Bounds on the lowest ²Σ⁺ and ⁴Σ⁺ levels of He₂H₂³⁺ (line, R = 1.5 bohr)

Three electrons move in the continuum around fixed nuclei: He(1), He(2), H(1) and H(2) lie on a line in that order, with spacing R, where R = 1.5. In atomic units Ĥ = h₁ + h₂ + h₃ + 1/r₁₂ + 1/r₁₃ + 1/r₂₃, with h = −∇²/2 − 2/r_He(1) − 2/r_He(2) − 1/r_H(1) − 1/r_H(2). Energies omit the nuclear repulsion, 1/1.5 + 2/1.5 + 4/1.5 + 2·2/3 + 2/4.5 ≈ 6.444. The point group is C∞v, of whose rotations about the z axis only multiples of 45° are used to sort the states. In each of the sectors ²Σ⁺ (totally symmetric) and ⁴Σ⁺, the levels are E₀ ≤ E₁ ≤ …, with each multiplet counted once. Enclose E₀.

Bounds are rounded outwards (lower ones and ρ down, upper ones up). Percentage gaps come from the printed numbers.

The simplest bound unites the centres. With the hydrogen-like g_A = −∇²/2 − 6/r_A, h = (1/3)g_He(1) + (1/3)g_He(2) + (1/6)g_H(1) + (1/6)g_H(2), so dropping the repulsion and filling each g's shells gives at least −40.5 for doublets (1s² 2s) and −27 for quartets (1s 2s 2p). The states of h below −1.12 are counted by the eigenvalues above 1 of its Birman–Schwinger kernel. Expanding that in 1540 Sturmians, with a bound on the rest, shows that eigenvalue number 18 is at most 0.972, so there are only 17: 7×σ + 4×π + δ. Gaussian orbitals |i⟩ approximate those, and 5×σ + 3×π + δ more allow for correlation. Bounds on their residuals prove h ≥ Σ eᵢ|i⟩⟨i| − 1.12(1 − P), where P projects on all 30. These are the main ones used below, with their radius about the centre of charge, their mean inverse distance from each kind of centre (which shows where they sit) and their e:

orbital | √⟨r²⟩ | ⟨1/r_He(1)⟩ | ⟨1/r_He(2)⟩ | ⟨1/r_H(1)⟩ | ⟨1/r_H(2)⟩ | e
1σ | 1.13 | 1.02 | 1.74 | 0.58 | 0.31 | −4.457
2σ | 1.67 | 1.67 | 1.03 | 0.54 | 0.28 | −3.600
3σ | 1.89 | 0.44 | 0.73 | 1.22 | 0.73 | −2.709
1π | 1.79 | 0.58 | 0.73 | 0.49 | 0.30 | −2.262
4σ | 2.7 | 0.37 | 0.55 | 0.60 | 0.89 | −1.882
5σ | 2.4 | 0.55 | 0.57 | 0.52 | 0.38 | −1.795
6σ | 3.3 | 0.61 | 0.47 | 0.31 | 0.28 | −1.501
1δ | 2.7 | 0.39 | 0.44 | 0.37 | 0.27 | −1.399

Without repulsion a configuration has its bare energy, the sum of its e. Bazley's projection restores part of the repulsion: by Cauchy–Schwarz, 1/r₁₂ is at least the operator that is (Q r₁₂ Q)⁻¹ on a set Q of orbital pairs and 0 elsewhere. One use of it is to split Ĥ into pairs, as half the sum of hᵢ + hⱼ + 2/rᵢⱼ. Each term is then above −6.900 (³Σ⁺) as a triplet and −7.208 (¹Σ⁺) as a singlet. That gives (3/4)(−6.900 − 7.208) ≥ −10.581 for doublets, which have on average 3/2 pairs of each kind, and (3/2)(−6.900) ≥ −10.350 for quartets, whose three pairs are all triplets. With the three projected repulsions kept together, a state with an electron outside P is only known to lie above the other two electrons' bound plus that electron's −1.12. That is a ceiling on the bounds, at −7.981 − 1.12 = −9.101 for doublets and −7.461 − 1.12 = −8.581 for quartets. With all pairs in Q, the sectors with the lowest bounds are:

sector | lowest configuration | bare | configurations | E₀ ≥
²Σ⁺ | (1σ)² 2σ | −4.457 − 4.457 − 3.600 = −12.514 | 1306 | −10.224
²Π | (1σ)² 1π | −4.457 − 4.457 − 2.262 = −11.176 | 1743 | −9.162
²Δ | (1σ)² 1δ | −4.457 − 4.457 − 1.399 = −10.313 | 1082 | ceiling
⁴Σ⁺ | 1σ 2σ 3σ | −4.457 − 3.600 − 2.709 = −10.766 | 526 | −9.322
⁴Π | 1σ 2σ 1π | −4.457 − 3.600 − 2.262 = −10.319 | 805 | −8.688
⁴Δ | 1σ 2σ 1δ | −4.457 − 3.600 − 1.399 = −9.456 | 484 | ceiling
⁴Σ⁻ | 1σ (1π)² | −4.457 − 2.262 − 2.262 = −8.981 | 414 | ceiling

The next bare energies in ²Σ⁺ are 1σ (2σ)² at −11.657, (1σ)² 3σ at −11.623 and (1σ)² 4σ at −10.796. The next bare energies in ⁴Σ⁺ are 1σ 2σ 4σ at −9.939, 1σ 2σ 5σ at −9.852 and 1σ 2σ 6σ at −9.558. With Q limited to pairs of the lowest orbitals (29 s in all), the ceiling and the first two levels' bounds are:

orbitals | ²Σ⁺ ceiling | E₀ ≥ | E₁ ≥ | ⁴Σ⁺ ceiling | E₀ ≥ | E₁ ≥
2 | −9.183 | −10.773 | −10.378 | −8.627 | −10.217 | −9.390
3 | −9.168 | −10.367 | −9.931 | −8.616 | −9.400 | −9.379
5 | −9.162 | −10.360 | −9.925 | −8.616 | −9.400 | −9.379
7 | −9.148 | −10.336 | −9.851 | −8.608 | −9.378 | −8.990
12 | −9.144 | −10.318 | −9.841 | −8.602 | −9.369 | −8.767
17 | −9.141 | −10.311 | −9.834 | −8.601 | −9.364 | −8.647
23 | −9.123 | −10.282 | −9.809 | −8.593 | −9.345 | −8.621
30 | −9.101 | −10.224 | −9.767 | −8.581 | −9.322 | −8.591

For a normalized ψ of K symmetrized correlated Gaussians, λ = ⟨Ĥ⟩ is an upper bound and r = (Ĥ − λ)ψ is the residual. If λ < ρ ≤ E₁, then (Ĥ − E₀)(Ĥ − ρ) ≥ 0, which gives Temple's E₀ ≥ λ − ‖r‖²/(ρ − λ). Even with half its kinetic energy, h is certified to stay above −7.1. So with T the electrons' kinetic energy and any s > 0, Ĥ + c ≥ (T + s)/2 for c = 21.3 + s/2. Dividing the product by Ĥ + c discounts the residual's short wavelengths, and gives the weighted bound E₀ ≥ λ − μ(ρ + c)/(ρ − λ) for a certified μ ≥ 2⟨r|(T + s)⁻¹|r⟩. Both norms are rounded up far enough to cover the rounding of λ.

²Σ⁺ has ρ = −9.767, s = 5 and c = 23.8:

K | λ | ‖r‖² | μ | Temple's bound | weighted bound | seconds
4 | −9.840 | 11.2 | 0.296 | −163.3 | −66.741 | 0.4
8 | −9.987 | 8.22 | 0.182 | −47.4 | −21.597 | 0.8
16 | −10.066 | 7.82 | 0.116 | −36.3 | −15.511 | 1.8
32 | −10.114 | 5.28 | 0.0480 | −25.4 | −12.056 | 4.6
64 | −10.134 | 3.16 | 0.0175 | −18.75 | −10.804 | 13
128 | −10.141 | 1.80 | 0.00516 | −14.96 | −10.335 | 47
256 | −10.1430 | 0.939 | 0.00132 | −12.65 | −10.1923 | 180

In the last row ρ − λ = 0.3760, so the weighted bound subtracts 0.00132·14.033/0.3760 ≤ 0.0493.

⁴Σ⁺ has ρ = −8.591, s = 5 and c = 23.8:

K | λ | ‖r‖² | μ | Temple's bound | weighted bound | seconds
4 | −9.108 | 10.8 | 0.264 | −30.0 | −16.875 | 0.2
8 | −9.215 | 7.40 | 0.110 | −21.1 | −11.897 | 0.5
16 | −9.263 | 4.88 | 0.0556 | −16.53 | −10.522 | 1.2
32 | −9.289 | 3.56 | 0.0217 | −14.39 | −9.762 | 3.1
64 | −9.299 | 1.99 | 0.00707 | −12.11 | −9.451 | 12
128 | −9.3017 | 1.20 | 0.00176 | −11.00 | −9.3394 | 45
256 | −9.30240 | 0.558 | 0.000436 | −10.087 | −9.31173 | 200

In the last row ρ − λ = 0.71140, so the weighted bound subtracts 0.000436·15.209/0.71140 ≤ 0.00933.

Here are the lower bounds together. In brackets is each one's gap to the best upper bound, relative to the ionization energy (the ion's ground energy, from a separate trial function, less this level's upper bound: −7.937 + 10.143 = 2.206 for ²Σ⁺) and the mean electron repulsion (1.378 for ⁴Σ⁺).

method | ²Σ⁺ | ⁴Σ⁺
united centres | −40.5 (1376%) | −27 (1284%)
bare | −12.514 (107%) | −10.766 (106%)
pairs | −10.581 (20%) | −10.350 (76%)
Bazley, 30 orbitals | −10.224 (3.7%) | −9.322 (1.4%)
Temple | −12.65 (114%) | −10.087 (57%)
weighted | −10.1923 (2.2%) | −9.31173 (0.68%)
E₀ ∈ | [−10.1923, −10.1430] | [−9.31173, −9.30240]

⁴Σ⁺ − ²Σ⁺ is in [0.83127, 0.88990], and the first row whose bound on ⁴Σ⁺ proves that order is "Bazley, 30 orbitals". Adding at least 6.444 for the centres puts ²Σ⁺ above −3.749, at least 1.098 above separated ground-state He + He⁺ + H⁺ + H⁺ (at most −(2 − 5/16)² − 2 ≤ −4.847, by a screened 1s² trial function). Adding at least 6.444 for the centres puts ⁴Σ⁺ above −2.868, at least 1.632 above separated ground-state He⁺ + He⁺ + H + H⁺ (−2 − 2 − 1/2 = −4.5). The lowest doublet is ²Σ⁺, as the same methods give ²Π ≥ −9.162 and at least −9.101 in every other sector. The lowest quartet is ⁴Σ⁺, as the same methods give ⁴Π ≥ −8.688 and at least −8.581 in every other sector. The last trial functions have these means, which are not bounds (Σ runs over the electrons or their pairs, and equivalent centres are averaged):

state | kinetic energy | r₁₂ | Σ1/rᵢⱼ | Σ1/r_He(1) | Σ1/r_He(2) | Σ1/r_H(1) | Σ1/r_H(2)
²Σ⁺ | 5.046 | 1.89 | 2.072 | 3.331 | 3.815 | 1.945 | 1.023
⁴Σ⁺ | 5.623 | 2.66 | 1.378 | 3.032 | 3.290 | 2.155 | 1.503